Two spinless fermions in a box with a barrier, in one dimension

Two spinless fermions (ħ = m = 1) move in the continuum between hard walls at x = ±2, in the potential v(x) = 2χ[0.5, 1.5], where χ is 1 on its interval and 0 elsewhere. They have the Rydberg-dressed repulsion w(r) = 2/[1 + r⁶]. E is the lowest level, and E′ the second level.

Bounds, including those on one-particle levels, are rounded outwards (lower ones down, upper ones up). Gaps come from the printed numbers.

The lowest one-particle levels are:
orbital | free wavenumber | energy to first order in v | certified at least
1 | (1/4)π | 0.308 + 0.500 | 0.539
2 | (1/2)π | 1.234 + 0.818 | 1.992
3 | (3/4)π | 2.776 + 0.500 | 3.491
4 | π | 4.935 + 0.500 | 5.398
5 | (5/4)π | 7.711 + 0.500 | 8.247
Dropping w gives E ≥ 0.539 + 1.992 = 2.531.

A preliminary trial state gives E ≤ 3.12. Bazley's inequality w ≥ P[P(w + c)⁻¹P]⁻¹P − c holds for any projection P and shift c > 0. If P keeps the orbital products with energy under the cutoff 3.12 + c, all others stay at or above 3.12, and a finite matrix gives the bound. For the orbitals (1,2) alone, ⟨w⟩ ≈ 1.135 − 0.434 ≈ 0.701 would become 1/0.8884 − 0.7 ≈ 0.426 at c = 0.7. The cutoff 3.82 keeps one state and gives 2.957. The final trial state's main configurations in the first eight orbitals have these uncertified weights.
orbitals | energy | in that matrix's lowest state | in the final trial state
(1,2) | 0.539 + 1.992 = 2.531 | 1.0000 | 0.9589
(2,3) | 1.992 + 3.491 = 5.483 | left out | 0.0180
(1,3) | 0.539 + 3.491 = 4.030 | left out | 0.0167
(2,4) | 1.992 + 5.398 = 7.390 | left out | 0.0024
(1,4) | 0.539 + 5.398 = 5.937 | left out | 0.0022
(3,4) | 3.491 + 5.398 = 8.889 | left out | 0.0012
(1,5) | 0.539 + 8.247 = 8.786 | left out | 0.0003
all others | – | under 0.0005 | 0.0003

Rayleigh–Ritz gives upper bounds, and gaps are relative to w's effect, 0.583.
c | cutoff | states | lower | upper | gap | time
0.7 | 3.82 | 1 | 2.95 | 3.24 | 50% | 40 ms
3 | 6.12 | 4 | 3.095 | 3.139 | 7.5% | 40 ms
10 | 13.12 | 10 | 3.1132 | 3.1156 | 0.41% | 40 ms
30 | 33.12 | 32 | 3.11381 | 3.11403 | 0.038% | 50 ms
So 3.11381 ≤ E ≤ 3.11403. The trial state has ⟨w⟩ ≈ 0.472 and largest natural occupations 0.998, 0.998, 0.002, 0.002.

The same method encloses the other states.
state | bound without w | main orbitals and weight | lower | upper | minus E
second level | 4.030 | (1,3), 95% | 4.57680 | 4.57699 | [1.46277, 1.46318]
third level | 5.483 | (2,3), 96% | 6.02047 | 6.02068 | [2.90644, 2.90687]

Other repulsions give:
w | E | E′ − E
0.2/[1 + r⁶] | [2.60078, 2.60085] | [1.49169, 1.49182]
0.5/[1 + r⁶] | [2.69939, 2.69947] | [1.48230, 1.48246]
1/[1 + r⁶] | [2.85163, 2.85175] | [1.47043, 1.47065]
3/[1 + r⁶] | [3.32675, 3.32709] | [1.47614, 1.47677]